The hyperfine ground state of an organic radical with 28 nuclei

A spin 1/2, S₁, has H = Σ A S₁·I (model values, MHz) with 2 × ¹H (I = 1/2, A = 60), 3 × ¹⁴N (I = 1, A = 40), 4 × ²H (I = 1, A = 30), 4 × ¹H (I = 1/2, A = 24), 3 × ¹H (I = 1/2, A = 3), 6 × ¹H (I = 1/2, A = 2) and 6 × ¹H (I = 1/2, A = 1). Bound the lowest energy E₀.

Bounds are rounded outwards (lower ones down, upper ones up), term by term in the sums for δ. Errors come from the printed bounds.

E₀ is at least the sum of the minima of H's parts, and for spins a ≤ b a dot product lies between −a(b+1) and ab. Nucleus by nucleus, E₀ ≥ −2×60×(1/2)×(1/2 + 1) − 3×40×(1/2)×(1 + 1) − 4×30×(1/2)×(1 + 1) − 4×24×(1/2)×(1/2 + 1) − 3×3×(1/2)×(1/2 + 1) − 6×2×(1/2)×(1/2 + 1) − 6×1×(1/2)×(1/2 + 1) = −422.25.

Call the groups' total spins S₂ to S₈. A star of bonds has no sign problem, so by Perron–Frobenius the ground state has each at its largest size, K = 2×1/2 = 1 for S₂, 3×1 = 3 for S₃, 4×1 = 4 for S₄, 4×1/2 = 2 for S₅, 3×1/2 = 3/2 for S₆, 6×1/2 = 3 for S₇ and 6×1/2 = 3 for S₈. Lieb–Mattis gives its total spin, S = |1 + 3 + 4 + 2 + 3/2 + 3 + 3 − 1/2| = 17. The collinear state gives E₀ ≤ −(1/2)×(60×1 + 40×3 + 30×4 + 24×2 + 3×3/2 + 2×3 + 1×3) = −180.75, and group by group E₀ ≥ −60×(1/2)×(1 + 1) − 40×(1/2)×(3 + 1) − 30×(1/2)×(4 + 1) − 24×(1/2)×(2 + 1) − 3×(1/2)×(3/2 + 1) − 2×(1/2)×(3 + 1) − 1×(1/2)×(3 + 1) = −260.75.

Slice the couplings into nested layers, each with one coupling to a sum of spins S(…):
  20 S₁·S₂ ≥ −20×(1/2)×(1 + 1) = −20
  10 S₁·S(2,3) ≥ −10×(1/2)×(4 + 1) = −25
  6 S₁·S(2,3,4) ≥ −6×(1/2)×(8 + 1) = −27
  21 S₁·S(2,3,4,5) ≥ −21×(1/2)×(10 + 1) = −115.5
  S₁·S(2…6) ≥ −1×(1/2)×(23/2 + 1) = −6.25
  S₁·S(2…7) ≥ −1×(1/2)×(29/2 + 1) = −7.75
  S₁·S(2…8) ≥ −1×(1/2)×(35/2 + 1) = −9.25
So E₀ ≥ −210.75.

For spin 1/2 and A > 0 the ground state has every group up and the central spin down, mixed with single flip-flops. Its energy is −ΣAK/2 − δ, where the secular equation reads δ = Σ A²K/(2ΣAK + 2δ − A). Here 2ΣAK = 723 and A²K = 60²×1 = 3600, 40²×3 = 4800, 30²×4 = 3600, 24²×2 = 1152, 3²×3/2 = 13.5, 2²×3 = 12, 1²×3 = 3. The right side falls with δ, so upper and lower bounds alternate, starting from half the largest A:
  δ ≤ 30 gives δ ≥ 3600/723 + 4800/743 + 3600/753 + 1152/759 + 13.5/780 + 12/781 + 3/782 ≥ 4.97 + 6.46 + 4.78 + 1.51 + 0.01 + 0.01 + 0.003 = 17.743
  δ ≥ 17.743 gives δ ≤ 3600/698.486 + 4800/718.486 + 3600/728.486 + 1152/734.486 + 13.5/755.486 + 12/756.486 + 3/757.486 ≤ 5.16 + 6.69 + 4.95 + 1.57 + 0.02 + 0.02 + 0.004 = 18.414
  δ ≤ 18.414 gives δ ≥ 3600/699.828 + 4800/719.828 + 3600/729.828 + 1152/735.828 + 13.5/756.828 + 12/757.828 + 3/758.828 ≥ 5.144 + 6.668 + 4.932 + 1.565 + 0.017 + 0.015 + 0.003 = 18.344
  δ ≥ 18.344 gives δ ≤ 3600/699.688 + 4800/719.688 + 3600/729.688 + 1152/735.688 + 13.5/756.688 + 12/757.688 + 3/758.688 ≤ 5.146 + 6.67 + 4.934 + 1.566 + 0.018 + 0.016 + 0.004 = 18.354
So E₀ ≥ −(723/4 + 18.354) = −199.104, and E₀ ≤ −199.094.

From above, couple spins of sizes a and b to c (a ⊗ b → c), step by step. In a coupled state Sᵢ acts as gᵢS(X) (projection theorem), with g = 1 at first. Joining X to Y adds the energy G times the product S(X)·S(Y), where G = Σ A gᵢgⱼ over the bonds between them:
  Align S(2,3,4,5) to 10: g = 1/10 for spin 1, 1/5 for spin 2, 3/10 for spin 3 and 2/5 for spin 4.
  Align S(6,7,8) to 15/2: g = 1/5 for spin 3/2 and 2/5 for spin 3.
  S₁ with S(2,3,4,5), 1/2 ⊗ 10 → 19/2: product (99.75 − 0.75 − 110)/2 = −5.5, G = 60×(1/10) + 40×(3/10) + 30×(2/5) + 24×(1/5) = 34.8, energy −191.4; g scales by (0.75 − 5.5)/99.75 = −1/21 and 22/21.
  S(1…5) with S(6,7,8), 19/2 ⊗ 15/2 → 17: product (306 − 99.75 − 63.75)/2 = 71.25, G = 3×(−1/21)×(1/5) + 2×(−1/21)×(2/5) + 1×(−1/21)×(2/5) = −3/35, energy −171/28.
So E₀ ≤ −191.4 − 171/28 < −197.50, with S = 17.

Diagonalizing 8 states certifies −199.1015 ≤ E₀ ≤ −199.1014 MHz. Measured from the upper end, and relative to the 18.3514 that it gains below the collinear state, the errors are 1216% for nuclei, 336% for groups, 63% for layers, 0.014% for δ's lower bound on E₀ and 8.7% for the coupled state. At total Sᶻ = 17, ⟨Sᶻ⟩ ≈ −0.451 for S₁, 0.986 for S₂, 2.982 for S₃, 3.987 for S₄, 1.996 for S₅, 1.500 for S₆, 3.000 for S₇ and 3.000 for S₈.